Barta's bound for the XY model on a polyhedron of 6 triangles and 6 pentagons

For 14 spins 1/2, H = Σ (−SᵢˣSⱼˣ − SᵢʸSⱼʸ) over 24 bonds: the path 1–2–…–14, 1–3, 1–4, 2–4, 2–9, 3–7, 5–10, 6–12, 8–13, 11–13, 11–14, 12–14. Bound the lowest energy E with total Sᶻ = 0, and the step from E to the lowest energy with Sᶻ = 1.

Bounds are rounded outwards (lower ones down, upper ones up) unless marked “about”, and the stars' minima are rounded down. Errors and the step's range come from the printed bounds.

Every exchange element is −1/2, though the graph has odd loops, so E ≥ min Hψ/ψ for any ψ > 0 on the 3432 configurations with 7 spins down. If a counts antiparallel bonds, ψ = 1 has Hψ/ψ = −0.5a. As a is at most 18 and averages 24×2×7×7/(14×13) = 168/13, −9 ≤ E ≤ −6.461.

Take ψ = tᵃ with t = 1.14. Exchanging an antiparallel bond's spins adds −½t^(the change in a) to the diagonal energy. The worst configuration at each a:
a | configurations | down spins of the worst | Hψ/ψ
18 | 32 | {1,2,5,7,8,11,12} | −½(1 + 8t⁻¹ + 6t⁻² + 2t⁻³ + t⁻⁴) ≥ −7.289
17 | 120 | {2,4,5,7,8,11,12} | −½(t + 3 + 7t⁻¹ + 5t⁻² + t⁻³) ≥ −7.402
16 | 246 | {1,4,6,8,9,11,12} | −½(2t + 6 + 6t⁻¹ + 2t⁻²) ≥ −7.542
15 | 432 | {2,4,6,7,9,11,12} | −½(2t² + 2t + 5 + 5t⁻¹ + t⁻²) ≥ −7.518
14 | 636 | {1,2,6,7,9,11,12} | −½(t⁴ + 2t² + 2t + 5 + 4t⁻¹) ≥ −7.539
13 | 600 | {2,3,6,7,9,11,12} | −½(t⁴ + 4t² + 3t + 3 + 2t⁻¹) ≥ −7.531
12 | 538 | {1,3,6,7,10,11,12} | −½(t⁴ + 6t² + 4t + 1) ≥ −7.524
11 | 360 | {1,3,5,6,7,10,11} | −½(2t⁴ + t³ + 2t² + 3t + 2 + t⁻¹) ≥ −6.878
10 | 192 | {3…7,10,11} | −½(2t⁴ + t³ + 3t² + 3t + 1) ≥ −6.590
9 | 160 | {1,5…10} | −½(3t⁵ + 3t³ + 3t⁻¹) ≥ −6.427
8 | 66 | {2,5…10} | −½(3t⁵ + 2t³ + t + 2) ≥ −5.940
7 | 24 | {1,3…8} | −½(t⁵ + t⁴ + t³ + 3t² + t) ≥ −5.068
6 | 20 | {1,2,3,4,6,7,8} | −½(4t³ + 2) ≥ −3.964
4 | 6 | {1…7} | −½(2t⁵ + 2t⁴) ≥ −3.615
So E ≥ −7.542. Raising t worsens the row a = 14, and lowering it a = 16. Numerically, those values of a hold 20% and 18% of the true state's weight.

For comparison, a star of d bonds with Sᶻ = m has its lowest level at −Δ/4 − ½√((d+1)²/4 + (Δ² − 1)m²) if |m| ≤ (d − 1)/2, where Δ = 0 is the zz coupling. Its polarized states, at Δd/4, lie higher. H is half the sum of the stars of 3 and 4 bonds around every site, with the minima −4/4 and −½√(2.5² − 1×0.5²), so E ≥ ½(−8×1 − 6×1.225) = −7.675.

The eigenvector certifies −6.99676 ≤ E ≤ −6.99675. Barta's and Rayleigh's bounds, each optimized, with parameters counted after symmetry and errors relative to that upper end:
  tᵃ (1 parameter): −7.541 (7.8%) and −6.916 (1.2%)
  a factor per bond (4 parameters): −7.419 (6.0%) and −6.966 (0.44%)
  + pairs at distance 2 (8 parameters): −7.205 (3.0%) and −6.9905 (0.089%)
  + all pairs (12 parameters): −7.123 (1.8%) and −6.9931 (0.052%)
Rayleigh's best t is about 1.207, and at its unrounded value Barta's bound is about −8.3.

With 6 spins down, such functions give [−6.972, −6.84]. So by them alone the step lies between −6.972 + 6.9931 = 0.0211 and −6.84 + 7.123 = 0.283. That sector's eigenvector certifies [−6.84370, −6.84369], and the two eigenvectors narrow the difference to [0.15305, 0.15307].